A particle in a polyiamond of 37 triangles

·· ·· ·· ▲A ·· ▲B ·· ·· ·· ··
▲C ·· ▲D ▼E ▲F ▼G ▲H ▼I ·· ··
▼J ▲K ▼L ▲M ▼N ▲O ▼P ▲Q ·· ··
▲R ▼S ▲T ▼U ▲V ▼W ▲X ▼Y ▲Z ▼a
▼b ▲c ▼d ▲e ▼f ▲g ▼h ▲i ▼j ··
·· ▼k ·· ·· ·· ·· ·· ·· ·· ··

These equilateral triangles of side 1 are joined along their common edges. Bound the lowest eigenvalue λ₁ of the continuum −∇² with hard walls. Where is the particle?

Bounds are rounded outwards (lower ones down, upper ones up), and the tabulated levels μ are rounded down. Gaps come from the printed bounds.

The area is 37√3/4, so Faber–Krahn gives λ₁ ≥ 1.134. Along the three lattice directions, chord lengths ℓ are at most (5, 5, 4) in N, T, U, W and d; (5, 4, 4) in M, O, S, V, e and f; (4, 4, 4) in K, L and P. Each chord costs at least π²/ℓ², |∇ψ|² is 2/3 of the three squared derivatives' sum, and no triangle, listed or not, has a smaller Σ1/ℓ² than the first, so λ₁ ≥ (2π²/3)(1/25 + 1/25 + 1/16) ≥ 0.9376.

Crouzeix–Raviart functions are linear on each triangle and match only at edge midpoints. Their lowest level μ obeys μu = 16u − 4s, where s sums u over the other edges of an edge's two triangles. By Collatz–Wielandt, the largest s/u for any positive u on the 45 inner edges bounds μ from below:

edge | u | s | s/u ≤
AE | 24 | 33 + 52 = 85 | 3.542
BG | 27 | 55 + 44 = 99 | 3.667
CJ | 9 | 31 | 3.445
DE | 33 | 24 + 45 + 52 = 121 | 3.667
DL | 45 | 33 + 55 + 78 = 166 | 3.689
EF | 52 | 24 + 33 + 55 + 80 = 192 | 3.693
FG | 55 | 27 + 52 + 80 + 44 = 203 | 3.691
FN | 80 | 52 + 55 + 94 + 94 = 295 | 3.688
GH | 44 | 27 + 55 + 26 + 52 = 160 | 3.637
HI | 26 | 44 + 52 = 96 | 3.693
HP | 52 | 44 + 26 + 77 + 45 = 192 | 3.693
JK | 31 | 9 + 55 + 49 = 113 | 3.646
KL | 55 | 45 + 31 + 49 + 78 = 203 | 3.691
KS | 49 | 31 + 55 + 34 + 61 = 181 | 3.694
LM | 78 | 45 + 55 + 94 + 94 = 288 | 3.693
MN | 94 | 80 + 78 + 94 + 94 = 346 | 3.681
MU | 94 | 78 + 94 + 83 + 92 = 347 | 3.692
NO | 94 | 80 + 94 + 77 + 93 = 344 | 3.660
OP | 77 | 52 + 94 + 93 + 45 = 284 | 3.689
OW | 93 | 94 + 77 + 91 + 79 = 341 | 3.667
PQ | 45 | 52 + 77 + 37 = 166 | 3.689
QY | 37 | 45 + 55 + 34 = 134 | 3.622
RS | 34 | 49 + 14 + 61 = 124 | 3.648
Rb | 14 | 34 + 17 = 51 | 3.643
ST | 61 | 49 + 34 + 83 + 58 = 224 | 3.673
TU | 83 | 94 + 61 + 58 + 92 = 305 | 3.675
Td | 58 | 61 + 83 + 34 + 36 = 214 | 3.690
UV | 92 | 94 + 83 + 91 + 71 = 339 | 3.685
VW | 91 | 93 + 92 + 71 + 79 = 335 | 3.682
Vf | 71 | 92 + 91 + 40 + 39 = 262 | 3.691
WX | 79 | 93 + 91 + 55 + 52 = 291 | 3.684
XY | 55 | 37 + 79 + 52 + 34 = 202 | 3.673
Xh | 52 | 79 + 55 + 32 + 26 = 192 | 3.693
YZ | 34 | 37 + 55 + 14 + 17 = 123 | 3.618
Za | 14 | 34 + 17 = 51 | 3.643
Zj | 17 | 34 + 14 + 12 = 60 | 3.530
bc | 17 | 14 + 34 + 14 = 62 | 3.648
cd | 34 | 58 + 17 + 14 + 36 = 125 | 3.677
ck | 14 | 17 + 34 = 51 | 3.643
de | 36 | 58 + 34 + 40 = 132 | 3.667
ef | 40 | 71 + 36 + 39 = 146 | 3.650
fg | 39 | 71 + 40 + 32 = 143 | 3.667
gh | 32 | 52 + 39 + 26 = 117 | 3.657
hi | 26 | 52 + 32 + 12 = 96 | 3.693
ij | 12 | 17 + 26 = 43 | 3.584

So μ ≥ 16 − 4×181/49 = 60/49, from KS. Liu's bound 1/λ₁ ≤ 1/μ + (0.1893h)² allows for what such functions miss on triangles of side h. With h = 1 it gives λ₁ ≥ 1.173. From above, take a continuous piecewise linear ψ with these values on the lattice with h = 1/2, where dots lie on the wall:

                 ·       ·
               ·   ·   ·   ·
     ·       ·   2   ·   3   ·   ·   ·
   ·   ·   ·   5   8   8   6   3   ·
 ·   1   ·   7  12  14  12   8   ·
   ·   3   9  14  18  18  14   8   ·
     ·   8  14  18  20  18  13   7   ·   ·   ·
   ·   5  11  16  19  19  16  11   5   2   ·
 ·   3   7  11  14  15  14  11   7   3   ·
   ·   3   6   7   8   8   7   5   3   ·
     ·   2   ·   ·   ·   ·   ·   ·   ·
       ·   ·
         ·

With Σψ² = 6343 and Σψψ′ = 17289 over neighbouring pairs, λ₁ ≤ 32(19029 − 17289)/(19029 + 17289) ≤ 1.534. On finer meshes, the same two methods give:

h | edges | μ | lower | upper | gap/upper | time
1/2 | 201 | 1.386 | 1.369 | 1.522 | 10% | 20 ms
1/4 | 846 | 1.4216 | 1.417 | 1.470 | 3.6% | 30 ms
1/8 | 3468 | 1.4346 | 1.433 | 1.453 | 1.4% | 90 ms
1/16 | 14040 | 1.439592 | 1.4393 | 1.4464 | 0.49% | 1.0 s (also bounding λ₂ to λ₅)

Given λ₂ ≥ 3.21 from the last mesh, Lehmann–Goerisch with 3077 quartic functions narrows this to 1.442778 ≤ λ₁ ≤ 1.442805.

From the largest down, the probabilities in the best trial state, and in brackets those of the Crouzeix–Raviart eigenvector at h = 1 (both uncertified), are U 9.8% (9.0%), W 9.4% (8.4%), V 9.2% (8.0%), M 9.1% (8.9%), O 8.9% (8.4%), N 8.7% (8.8%), T 5.3% (5.2%), X 4.8% (4.2%), L 3.7% (4.2%), F 3.5% (4.4%), P 3.5% (3.8%), f 3.5% (3.0%) and the other 25 together 20.6% (23.7%).